Weighted Anderson clusters for the spin-1 Heisenberg diamond chain with bonds between its nodes

Each cell n ∈ ℤ has spins aₙ, bₙ and cₙ of length 1 (ħ = 1), and

H = Σₙ [aₙ·bₙ + aₙ·cₙ + bₙ·aₙ₊₁ + cₙ·aₙ₊₁ + 0.5 (bₙ·cₙ + aₙ·aₙ₊₁)].

Bound the ground-state energy per cell, e, by sharing each coupling among its copies in a finite cluster, equally and then optimally.

Gaps come from the printed, rounded bounds.

If the translates of K add up to H, then e is at least K's lowest level. All bounds are verified and rounded outwards. On the consecutive sites a₁, b₁, c₁, a₂ (written a₁…a₂), equal shares give

K = a₁·b₁ + a₁·c₁ + b₁·a₂ + c₁·a₂ + (1/2) (b₁·c₁ + a₁·a₂).

For total spin 0, with a₁ + b₁ of length 0, 1 or 2, the matrix is [[−4, −2√3/3, 0], [−2√3/3, −7/2, −√15/6], [0, −√15/6, −5/2]]. The sectors of K begin at −5 for total spin 0 (3 multiplets), −4 for 1 (6), −2 for 2 (6), 1 for 3 (3) and 5 for 4 (1). So e ≥ −5.

On a₁…c₂, equal shares give

K = (1/2) (a₁·b₁ + a₂·b₂ + a₁·c₁ + a₂·c₂ + a₁·a₂) + b₁·a₂ + c₁·a₂ + (1/4) (b₁·c₁ + b₂·c₂).

The lowest sectors of K begin at −4.250 for total spin 0 (15 multiplets), −4.301 for 1 (36), −4.201 for 2 (40) and −3.729 for 3 (29). So e ≥ −4.301.

The lowest multiplet has ⟨a₁·b₁⟩ = −1.47 and ⟨a₂·b₂⟩ = −0.53; ⟨a₁·c₁⟩ = −1.47 and ⟨a₂·c₂⟩ = −0.53; ⟨b₁·c₁⟩ = 1.00 and ⟨b₂·c₂⟩ = −1.00. To first order, moving part of a positive coupling to a copy with a higher mean raises the level. Optimizing and rounding gives

K = 0.25 a₁·b₁ + 0.75 a₂·b₂ + 0.25 a₁·c₁ + 0.75 a₂·c₂ + b₁·a₂ + c₁·a₂ + 0.25 b₁·c₁ + 0.25 b₂·c₂ + 0.5 a₁·a₂.

The lowest sectors of K begin at −3.867 for total spin 1, −4.0575 for 2, −4.031 for 3 and −3.853 for 4. So e ≥ −4.058. This cluster's −4.052 in the table below uses the shares before rounding.

Matrix-product states of bond dimension χ give e ≤ −3.719 (χ = 2), −3.977 (χ = 4), −3.989 (χ = 8) and −3.990 (χ = 16 to 48). For 9 of the 13 clusters tried, picked by their results, the table has the lower bound with equal shares, that level's total spin, and the bound with optimized shares. A gap is the distance to −3.990 as a fraction of |e| ≈ 3.990.

cluster | spins | states | equal shares | total spin | gap | optimized | gap | time
a₁…a₂ | 4 | 81 | −5 | 0 | 25% | −5 | 25% | 0.01 s
a₁…b₂ | 5 | 243 | −4.624 | 1 | 16% | −4.624 | 16% | 0.01 s
a₁…c₂ | 6 | 729 | −4.301 | 1 | 7.8% | −4.052 | 1.6% | 0.03 s
b₁…a₃ | 6 | 729 | −4.301 | 1 | 7.8% | −4.052 | 1.6% | 0.04 s
c₁…b₃ | 6 | 729 | −4.686 | 0 | 17% | −4.513 | 13% | 0.04 s
a₁…a₃ | 7 | 2187 | −4.406 | 1 | 10% | −4.031 | 1.0% | 0.2 s
a₁…b₃ | 8 | 6561 | −4.299 | 2 | 7.7% | −4.031 | 1.0% | 0.8 s
a₁…c₃ | 9 | 19683 | −4.179 | 2 | 4.7% | −4.017 | 0.68% | 1 s
b₁…a₄ | 9 | 19683 | −4.179 | 2 | 4.7% | −4.017 | 0.68% | 1 s

So −4.017 ≤ e ≤ −3.990. The lower bound comes from the row a₁…c₃, by a separate certificate that is not printed. Optimized, a₁…c₂ already beats the −4.179 of nine spins with equal shares. The cluster c₁…b₃, which cuts a₁·c₁, b₁·a₂, b₁·c₁, a₁·a₂ on the left and a₃·c₃, b₃·a₄, b₃·c₃, a₃·a₄ on the right, leaves an optimized gap of 0.523, which is 8.4 times the 0.062 of a₁…c₂, which cuts b₀·a₁, c₀·a₁, a₀·a₁ on the left and b₂·a₃, c₂·a₃, a₂·a₃ on the right. On a₁…a₃ optimizing gains 0.375. With the rest kept equal, reweighting aₙ·bₙ, aₙ·cₙ, bₙ·aₙ₊₁ and cₙ·aₙ₊₁ alone recovers over 99.9% of the unrounded gain; bₙ·cₙ and aₙ·aₙ₊₁ alone, under 0.1%.

On b₁…a₄, the rounded shares below, listed from left to right, prove e ≥ −4.018. This cluster's −4.017 in the table above uses the shares before rounding. At the optimum, some state of the lowest level gives all copies of a term one mean. The means are uncertified.

term | copies' means at equal shares | new shares | common mean at the optimum | trial state
aₙ·bₙ | −1.36, −1.32 | 0.34, 0.66 | −1.238 | −1.219
aₙ·cₙ | −1.36, −1.32 | 0.34, 0.66 | −1.238 | −1.219
bₙ·aₙ₊₁ | −0.62, −1.00, −1.48 | 0.21, 0.67, 0.12 | −1.219 | −1.219
cₙ·aₙ₊₁ | −0.62, −1.00, −1.48 | 0.21, 0.67, 0.12 | −1.219 | −1.219
bₙ·cₙ | −1.00, 1.00, 1.00 | −0.27, 0.49, 0.28 | 1.000 | 1.000
aₙ·aₙ₊₁ | 0.66, 0.94 | 0.23, 0.27 | 0.794 | 0.769

With coupling J on bₙ·cₙ and aₙ·aₙ₊₁, the cluster a₁…c₂ has these rounded best shares. The upper bounds use χ ≤ 16.

J | equal-share bound | shares of aₙ·bₙ | aₙ·cₙ | bₙ·cₙ | e ≥ | e ≤
0.25 | −4.695 | 0.1, 0.9 | 0.1, 0.9 | 0.125, 0.125 | −4.525 | −4.437
0.75 | −4.125 | 0.4, 0.6 | 0.4, 0.6 | 0.5, 0.25 | −3.646 | −3.554
1 | −4 | 0.5, 0.5 | 0.5, 0.5 | 0.5, 0.5 | −4 | −3.388
1.5 | −6 | 0.5, 0.5 | 0.5, 0.5 | 0.75, 0.75 | −6 | −5.081